A particle in a polyiamond of 30 triangles

·· ·· ·· ·· ·· ·· ▲A ·· ·· ·· ·· ··
·· ▲B ▼C ▲D ·· ▲E ▼F ·· ▼G ▲H ·· ··
▲I ▼J ▲K ▼L ▲M ▼N ▲O ·· ▲P ▼Q ▲R ▼S
·· ▲T ▼U ·· ▼V ▲W ▼X ▲Y ▼Z ▲a ·· ··
·· ·· ·· ·· ·· ▼b ▲c ▼d ·· ·· ·· ··

These equilateral triangles of side 1 are joined along their common edges. Bound the lowest eigenvalue λ₁ of the continuum −∇² with hard walls. How fast do the bounds converge?

Bounds are rounded outwards (lower ones down, upper ones up), and the tabulated levels μ are rounded down. Gaps and errors come from the printed numbers.

The area is 15√3/2, so Faber–Krahn gives λ₁ ≥ 1.398. Along the three lattice directions, chord lengths ℓ are at most (4, 4, 3) in L and M; (4, 3, 3) in N, V and Y; (4, 4, 2) in c. Each chord costs at least π²/ℓ², |∇ψ|² is 2/3 of the three squared derivatives' sum, and no triangle, listed or not, has a smaller Σ1/ℓ² than the first, so λ₁ ≥ (2π²/3)(1/16 + 1/16 + 1/9) ≥ 1.553.

Crouzeix–Raviart functions are linear on each triangle and match only at edge midpoints. Their lowest level μ obeys μu = 16u − 4s, where s sums u over the other edges of an edge's two triangles. By Collatz–Wielandt, the largest s/u for any positive u on the 32 inner edges bounds μ from below:

edge | u | s | s/u ≤
AF | 5 | 14 | 2.800
BC | 13 | 23 + 18 = 41 | 3.154
BJ | 23 | 13 + 20 + 42 = 75 | 3.261
CD | 18 | 13 + 45 = 58 | 3.223
DL | 45 | 18 + 59 + 69 = 146 | 3.245
EF | 14 | 5 + 39 = 44 | 3.143
EN | 39 | 14 + 65 + 48 = 127 | 3.257
GH | 3 | 7 | 2.334
HQ | 7 | 3 + 12 + 7 = 22 | 3.143
IJ | 20 | 23 + 42 = 65 | 3.250
JK | 42 | 23 + 20 + 59 + 35 = 137 | 3.262
KL | 59 | 45 + 42 + 35 + 69 = 191 | 3.238
KU | 35 | 42 + 59 + 11 = 112 | 3.200
LM | 69 | 45 + 59 + 65 + 56 = 225 | 3.261
MN | 65 | 39 + 69 + 56 + 48 = 212 | 3.262
MV | 56 | 69 + 65 + 48 = 182 | 3.250
NO | 48 | 39 + 65 + 52 = 156 | 3.250
OX | 52 | 48 + 61 + 60 = 169 | 3.250
PQ | 12 | 7 + 24 + 7 = 38 | 3.167
PZ | 24 | 12 + 44 + 21 = 77 | 3.209
QR | 7 | 7 + 12 + 3 = 22 | 3.143
RS | 3 | 7 | 2.334
TU | 11 | 35 | 3.182
VW | 48 | 56 + 61 + 39 = 156 | 3.250
WX | 61 | 52 + 48 + 39 + 60 = 199 | 3.263
Wb | 39 | 48 + 61 + 18 = 127 | 3.257
XY | 60 | 52 + 61 + 44 + 38 = 195 | 3.250
YZ | 44 | 24 + 60 + 38 + 21 = 143 | 3.250
Yd | 38 | 60 + 44 + 18 = 122 | 3.211
Za | 21 | 24 + 44 = 68 | 3.239
bc | 18 | 39 + 18 = 57 | 3.167
cd | 18 | 38 + 18 = 56 | 3.112

So μ ≥ 16 − 4×199/61 = 180/61, from WX. Liu's bound 1/λ₁ ≤ 1/μ + (0.1893h)² allows for what such functions miss on triangles of side h. With h = 1 it gives λ₁ ≥ 2.668. From above, take a continuous piecewise linear ψ with these values on the lattice with h = 1/2, where dots lie on the wall:

                             ·
                           ·   ·
         ·   ·   ·       ·   0   ·   ·   ·
       ·   2   2   ·   ·   1   ·   ·   0   ·
     ·   2   4   4   ·   5   ·       ·   0   ·   ·   ·
   ·   1   3   4   7  12  11   ·   ·   0   0   0   ·
 ·   ·   ·   2   ·  11  18  14   ·   2   ·   ·   ·
       ·   0   ·   ·  14  20  15   6   2   ·
     ·   ·   ·       ·  13  16  10   ·   ·   ·
                       ·   8   8   ·
                         ·   ·   ·

With Σψ² = 2573 and Σψψ′ = 5794 over neighbouring pairs, λ₁ ≤ 32(7719 − 5794)/(7719 + 5794) ≤ 4.559. On finer meshes, the same two methods give:

h | edges | μ | lower | upper | gap/upper | time
1/2 | 154 | 3.610 | 3.496 | 4.547 | 23% | 8 ms
1/4 | 668 | 3.8430 | 3.8102 | 4.1818 | 8.9% | 20 ms
1/8 | 2776 | 3.9326 | 3.9239 | 4.0628 | 3.4% | 40 ms
1/16 | 11312 | 3.968049 | 3.96584 | 4.02019 | 1.4% | 0.4 s (also bounding λ₂ to λ₅)

Given λ₂ ≥ 5.16 from the last mesh, Lehmann–Goerisch with 3785 quartic functions narrows this to 3.99249 ≤ λ₁ ≤ 3.99303.

Against λ₁ ≈ 3.99276, halving h divides the lower bound's error by 2.72, 2.65 and 2.56 in turn, and the upper bound's by 2.93, 2.70 and 2.55. The widest corners are 300°, where ψ grows as r^(3/5), so the factor should tend to 2^(6/5) = 2.30 rather than 4.